Two qubits with Heisenberg exchange, and two modes with transverse and anisotropic coupling

With Pauli matrices X, Y, Z and untruncated oscillators a and b, in units of a's quantum,
H = Z₁ + 2Z₂ − 0.25(X₁X₂ + Y₁Y₂ + Z₁Z₂) + a†a + b†b + 0.4(X₁ + X₂)(a + a†) + [(0.3X₂ + 0.15iY₂)b† + h.c.].
Bound the ground energy E from below, by sums of squares and by constraints on the ground state's moments.

Bounds are rounded outwards (lower ones down, upper ones up). Gaps and percentages come from the printed numbers, unless stated otherwise.

H is real and commutes with Z₁Z₂(−1)^(a†a + b†b). A Ritz state with up to 8 quanta gives E ≤ −3.38228619, which is S ≈ 0.132 below the uncoupled level at −3.250. Dropping the squares A†A with A = 0.4(X₁ + X₂) + a and A†A with A = 0.3X₂ + 0.15iY₂ + b leaves −0.4325 + Z₁ + 2.09Z₂ − 0.57X₁X₂ − 0.25(Y₁Y₂ + Z₁Z₂), so E ≥ −3.7891, a gap of 3.1 S.

Any other squares A†A may be dropped too, if what remains acts on the qubits alone. Letting A combine a, a†, b, b† and qubit operators of the same symmetry gives −3.3855, closing 99% of that gap. Further terms in A, the best pair first, with the runners-up in brackets:
Z₁Z₂a and Z₁Z₂a†: −3.3836, 99.7% closed (in their place, the pair with X₁X₂a would reach about −3.3838 and that with Z₁a −3.3839).

Pruned and rounded, such a certificate is H = R + Σ Qᵢⱼvᵢ†vⱼ, with Q positive semidefinite and given by its lower triangle:
v = (X₁, iY₁, X₂, iY₂, a, a†, b, b†),
Q = [0.563; −0.517, 0.494; −0.001, 0.005, 1.024; 0.009, −0.001, −0.983, 0.96; 0.271, −0.134, 0.243, −0.162, 0.931; 0.129, −0.134, 0.157, −0.162, 0, 0.069; 0.002, −0.002, 0.12, −0.028, −0.032, −0.012, 0.966; −0.002, −0.002, 0.18, −0.178, 0.012, 0.032, 0, 0.034].
Expanding reproduces H's terms with oscillators, for example:
X₁a: 0.271 + 0.129 = 0.4
X₂a: 0.243 + 0.157 = 0.4
X₂b: 0.12 + 0.18 = 0.3
iY₂b: 0.028 − 0.178 = −0.15
a†a: 0.931 + 0.069 = 1
b†b: 0.966 + 0.034 = 1
iY₁a: 0.134 − 0.134 = 0
iY₂a: 0.162 − 0.162 = 0
X₁b: 0.002 − 0.002 = 0
iY₁b: 0.002 − 0.002 = 0
What remains is R = −3.144 − 0.034(Z₁ − Z₂) − 0.248(X₁X₂ + Y₁Y₂) − 0.25Z₁Z₂, whose lowest eigenvalue gives E ≥ −3.395. This short version closes 97% of the first gap.

Allowing every A that is linear in the oscillators is the same as minimizing ⟨H⟩ over moments of degree 2 with all ⟨A†A⟩ ≥ 0, and gives −3.382299. An eigenstate also has ⟨[H, O]⟩ = 0, which that optimum violates. For example, with shares from unrounded bounds:
[H, iY₂a] = −0.4Z₂ − 0.4iX₁Y₂ + 4X₂a − iY₂a + 0.5(X₁Z₂a − Z₁X₂a) − 0.8(Z₂a² + Z₂a†a) − 0.6(Z₂ab + Z₂b†a) has the mean 2.2e-4. Imposed alone, it closes under 1% of what is left.
A ground state has ⟨O†[H, O]⟩ ≥ 0 as well, since O cannot lower its energy. The cases that limit the fourth moments are
O = a²: ⟨0.8(X₁a†²a + X₂a†²a) + 2a†²a²⟩ ≤ 0.
O = ab: ⟨0.3X₂a†b†a + 0.15iY₂a†b†a + 0.4(X₁a†b†b + X₂a†b†b) + 2a†b†ab⟩ ≤ 0.
O = b²: ⟨0.6X₂b†²b + 0.3iY₂b†²b + 2b†²b²⟩ ≤ 0.

In the table O runs over the products whose commutator fits the degree, and ⟨Oᵢ†[H, Oⱼ]⟩ is a positive matrix.
constraints | moments | lower bound | gap/S | time
degree 2: squares | 65 | −3.382299 | 9.7e-5 | 20 ms
and [H, O] | 65 | −3.3822916 | 4.1e-5 | 30 ms
and O†[H, O] | 65 | −3.3822916 | 4.1e-5 | 60 ms
degree 4: squares alone | 291 | −3.382299 | 9.7e-5 | 0.2 s
and O†[H, O] for O = a², ab, b² | 291 | −3.38228644 | 1.9e-6 | 0.3 s
and [H, O] | 291 | −3.38228630 | 8.3e-7 | 0.3 s
and O†[H, O] | 291 | −3.38228623* | 3.0e-7 | 0.8 s
*Proved, but the solver was too inaccurate to tell whether these constraints give more.
Squares of degree 4 alone gain nothing, as their quartic terms cannot cancel. The solver's residuals are bounded with the ground state's ‖aᵏψ‖ ≤ 0.8ᵏ and ‖bᵏψ‖ ≤ 0.45ᵏ, which follow from taking those powers for O. Maximizing ⟨H⟩ under the last row's constraints gives E ≤ −3.3822861 with no trial state.

With ⟨H⟩ held below the Ritz bound, the sixth row encloses these moments of the equal mixture of ground states:
moment | first row's optimum (uncertified) | proved
⟨Z₁⟩ | −0.960 | [−0.9596, −0.9595]
⟨Z₂⟩ | −0.967 | [−0.9672, −0.9671]
⟨X₁X₂⟩ | 0.062 | [0.0623, 0.0624]
⟨Y₁Y₂⟩ | −0.005 | [−0.0050, −0.0049]
⟨Z₁Z₂⟩ | 0.930 | [0.9298, 0.9299]
⟨X₁a⟩ | −0.156 | [−0.1564, −0.1563]
⟨X₂a⟩ | −0.110 | [−0.1104, −0.1103]
⟨X₂b⟩ | −0.089 | [−0.0886, −0.0885]
⟨iY₂b⟩ | 0.080 | [0.0797, 0.0798]